Charge transfer with three strictly correlated electrons on 9 sites of a simple cubic lattice

A finite lattice model has three electrons, at most one per site. The sites are A (1,0,0), B (1,1,0), C (2,1,0), D (2,2,0), E (3,2,0), F (1,0,1), G (1,1,1), H (0,0,2), J (1,0,2). The Coulomb pair energy 60/r is rounded to w = 60, 42, 35, 30, 27, 24, 21, 20, 17, 15 at squared distances r² = 1, 2, 3, 4, 5, 6, 8, 9, 12, 17. For 0 ≤ x ≤ 0.5 the mean occupations are ρ = A 0.5 − x, B 0.2, C 0.1 + x, D 0.1 + x, E 0.1, F 1 − x, G 0.4, H 0.2, J 0.4. A plan is a mixture of configurations (lists of occupied sites) with these means, and V(x) is the least mean repulsion of any plan.

The pair energies are
   B  C  D  E  F  G  H  J
A 60 42 27 21 60 42 27 30
B    60 42 27 42 60 24 27
C       60 42 35 42 20 24
D          60 24 35 17 20
E             20 24 15 17
F                60 42 60
G                   35 42
H                      60

Lower bounds. For a potential u on the sites, let c be the least of repulsion minus summed u over the 84 configurations. Averaging over a plan gives V(x) ≥ c + Σ u_i ρ_i(x), a line of slope u_C + u_D − u_A − u_F. Each u below is optimal at the stated x, and a configuration that attains c is in brackets.
1. At x = 0, u = (58, 37, 26, 12, 0, 99, 63, 30, 51) has c = 111 − 169 = −58 (ADF) and Σuρ = 190.8 − 119x, so V ≥ 132.8 − 119x.
2. At x = 0.5, u = (13, 25, 36, 25, 3, 30, 33, 0, 11) has c = 77 − 49 = 28 (ADJ) and Σuρ = 65.5 + 18x, so V ≥ 93.5 + 18x.
3. Lines 1 and 2 cross at x ≈ 0.29, where u = (41, 45, 35, 19, 0, 67, 56, 18, 40) has c = 77 − 100 = −23 (ADJ) and Σuρ = 143.9 − 54x, so V ≥ 120.9 − 54x.
4. Lines 1 and 3 cross at x ≈ 0.18, where u = (50, 43, 33, 15, 0, 80, 58, 18, 40) has c = 111 − 145 = −34 (ADF) and Σuρ = 161.2 − 82x, so V ≥ 127.2 − 82x.
5. Lines 2 and 3 cross at x ≈ 0.38, where u = (19, 25, 33, 19, 0, 46, 36, 0, 21) has c = 77 − 59 = 18 (ADJ) and Σuρ = 88.5 − 13x, so V ≥ 106.5 − 13x.
6. Lines 1 and 4 cross at x ≈ 0.15, where u = (58, 43, 33, 15, 0, 96, 66, 26, 48) has c = 111 − 169 = −58 (ADF) and Σuρ = 189.2 − 106x, so V ≥ 131.2 − 106x.
7. Lines 3 and 4 cross at x ≈ 0.23, where u = (48, 45, 35, 19, 0, 74, 56, 18, 40) has c = 111 − 141 = −30 (ADF) and Σuρ = 154.4 − 68x, so V ≥ 124.4 − 68x.
8. Lines 3 and 5 cross at x ≈ 0.35, where u = (21, 26, 34, 19, 0, 48, 37, 0, 22) has c = 77 − 62 = 15 (ADJ) and Σuρ = 92.6 − 16x, so V ≥ 107.6 − 16x.
9. Lines 2 and 5 cross at x ≈ 0.42, where u = (19, 25, 36, 22, 0, 36, 36, 0, 11) has c = 77 − 52 = 25 (ADJ) and Σuρ = 75.1 + 3x, so V ≥ 100.1 + 3x.
10. Lines 1 and 6 cross at x ≈ 0.12, where u = (58, 40, 30, 15, 0, 99, 66, 29, 51) has c = 111 − 172 = −61 (ADF) and Σuρ = 193.1 − 112x, so V ≥ 132.1 − 112x.
11. Lines 2 and 9 cross at x = 0.44, where u = (16, 25, 36, 25, 3, 33, 36, 0, 11) has c = 77 − 52 = 25 (ADJ) and Σuρ = 71.2 + 12x, so V ≥ 96.2 + 12x.

Upper bounds. At both ends, and wherever the highest line changes, a plan attains it:
x = 0: 0.3 AFG + 0.2 AFJ + 0.2 BFJ + 0.1 CFH + 0.1 DFH + 0.1 EFG costs 0.3·162 + 0.2·150 + 0.2·129 + 0.1·97 + 0.1·83 + 0.1·104 = 132.8.
Lines 1 and 10, x = 0.7/7 = 0.1: 0.2 AFG + 0.2 BFJ + 0.2 CFH + 0.1 ADF + 0.1 AGJ + 0.1 DFJ + 0.1 EFG costs 0.2·162 + 0.2·129 + 0.2·97 + 0.1·111 + 0.1·114 + 0.1·104 + 0.1·104 = 120.9.
Lines 10 and 6, x = 0.9/6 = 0.15: 0.2 BFJ + 0.2 CFH + 0.15 ADF + 0.15 AGJ + 0.1 DFG + 0.1 EFG + 0.05 AFG + 0.05 CFJ costs 0.2·129 + 0.2·97 + 0.15·111 + 0.15·114 + 0.1·119 + 0.1·104 + 0.05·162 + 0.05·119 = 115.3.
Lines 6 and 4, x = 4/24 = 1/6: 0.2 BFJ + 0.2 CFH + 1/6 ADF + 1/6 AGJ + 0.1 DFG + 0.1 EFG + 1/30 CFG + 1/30 CFJ costs 0.2·129 + 0.2·97 + (1/6)·111 + (1/6)·114 + 0.1·119 + 0.1·104 + (1/30)·137 + (1/30)·119 = 1703/15.
Lines 4 and 7, x = 2.8/14 = 0.2: 0.2 AGJ + 0.2 CFH + 0.2 DFG + 0.1 ADF + 0.1 BEF + 0.1 BFJ + 0.1 CFJ costs 0.2·114 + 0.2·97 + 0.2·119 + 0.1·111 + 0.1·89 + 0.1·129 + 0.1·119 = 110.8.
Lines 7 and 3, x = 3.5/14 = 0.25: 0.2 AGJ + 0.2 CFH + 0.2 DFG + 0.15 CFJ + 0.1 BDF + 0.1 BEF + 0.05 ADJ costs 0.2·114 + 0.2·97 + 0.2·119 + 0.15·119 + 0.1·108 + 0.1·89 + 0.05·77 = 107.4.
Lines 3 and 8, x = 13.3/38 = 0.35: 0.2 CFH + 0.2 CGJ + 0.2 DFG + 0.15 ADJ + 0.1 BDF + 0.1 BEF + 0.05 CFJ costs 0.2·97 + 0.2·108 + 0.2·119 + 0.15·77 + 0.1·108 + 0.1·89 + 0.05·119 = 102.
Lines 8 and 5, x = 1.1/3 = 11/30: 7/30 CGJ + 0.2 CFH + 1/6 DFG + 2/15 ADJ + 2/15 BDF + 1/15 BEF + 1/30 CEF + 1/30 DFJ costs (7/30)·108 + 0.2·97 + (1/6)·119 + (2/15)·77 + (2/15)·108 + (1/15)·89 + (1/30)·97 + (1/30)·104 = 1526/15.
Lines 5 and 9, x = 6.4/16 = 0.4: 0.3 CGJ + 0.2 BDF + 0.1 ADJ + 0.1 CEF + 0.1 CFH + 0.1 DFG + 0.1 DFH costs 0.3·108 + 0.2·108 + 0.1·77 + 0.1·97 + 0.1·97 + 0.1·119 + 0.1·83 = 101.3.
Lines 9 and 11, x = 3.9/9 = 13/30: 1/3 CGJ + 0.2 BDF + 1/6 DFH + 0.1 CEF + 1/15 ADJ + 1/15 CDF + 1/30 CGH + 1/30 DFG costs (1/3)·108 + 0.2·108 + (1/6)·83 + 0.1·97 + (1/15)·77 + (1/15)·119 + (1/30)·97 + (1/30)·119 = 101.4.
Lines 11 and 2, x = 2.7/6 = 0.45: 0.3 CGJ + 0.2 BDF + 0.15 DFH + 0.1 CDF + 0.1 CEF + 0.05 ADJ + 0.05 CGH + 0.05 DGJ costs 0.3·108 + 0.2·108 + 0.15·83 + 0.1·119 + 0.1·97 + 0.05·77 + 0.05·97 + 0.05·97 = 101.6.
x = 0.5: 0.2 CDF + 0.2 CGJ + 0.1 BDF + 0.1 BDJ + 0.1 CEF + 0.1 CGH + 0.1 DFH + 0.1 DGJ costs 0.2·119 + 0.2·108 + 0.1·108 + 0.1·89 + 0.1·97 + 0.1·97 + 0.1·83 + 0.1·97 = 102.5.
Mixing neighbouring plans attains it in between, so V is exact throughout. Its greatest sag below its end-to-end chord is 10.25, and relative to that the largest gap was 66% with 2 lines, 12% with 3 or 4, 3.6% with 5, 3.4% with 6, 3.0% with 7 or 8, 1.6% with 9 and 0.59% with 10.

At a kink two potentials are optimal, so their difference stops a combination of counts n from fluctuating:
x | slope | in every optimal plan
0.1 | −119 → −112 | 4n(C) + 3n(BDG) − n(H) = 3, and also n(BCDG) = 1
0.15 | −112 → −106 | n(BC) − n(FHJ) = −1
1/6 | −106 → −82 | n(BCDE) − n(F) = 0
0.2 | −82 → −68 | 2n(D) + n(BC) − n(AG) − 3n(F) = −2, and also n(DEHJ) = 1
0.25 | −68 → −54 | n(AF) = 1
0.35 | −54 → −16 | 19n(DE) + 18n(C) + n(HJ) − n(A) = 19, and also n(CDE) = 1
11/30 | −16 → −13 | n(DEH) − n(AF) = 0
0.4 | −13 → 3 | 3n(CD) − 10n(FJ) = −7
13/30 | 3 → 12 | n(DE) − n(AF) = 0
0.45 | 12 → 18 | n(AFG) = 1
For any bias b between −54 and −16, V(x) − bx is least at x = 0.35.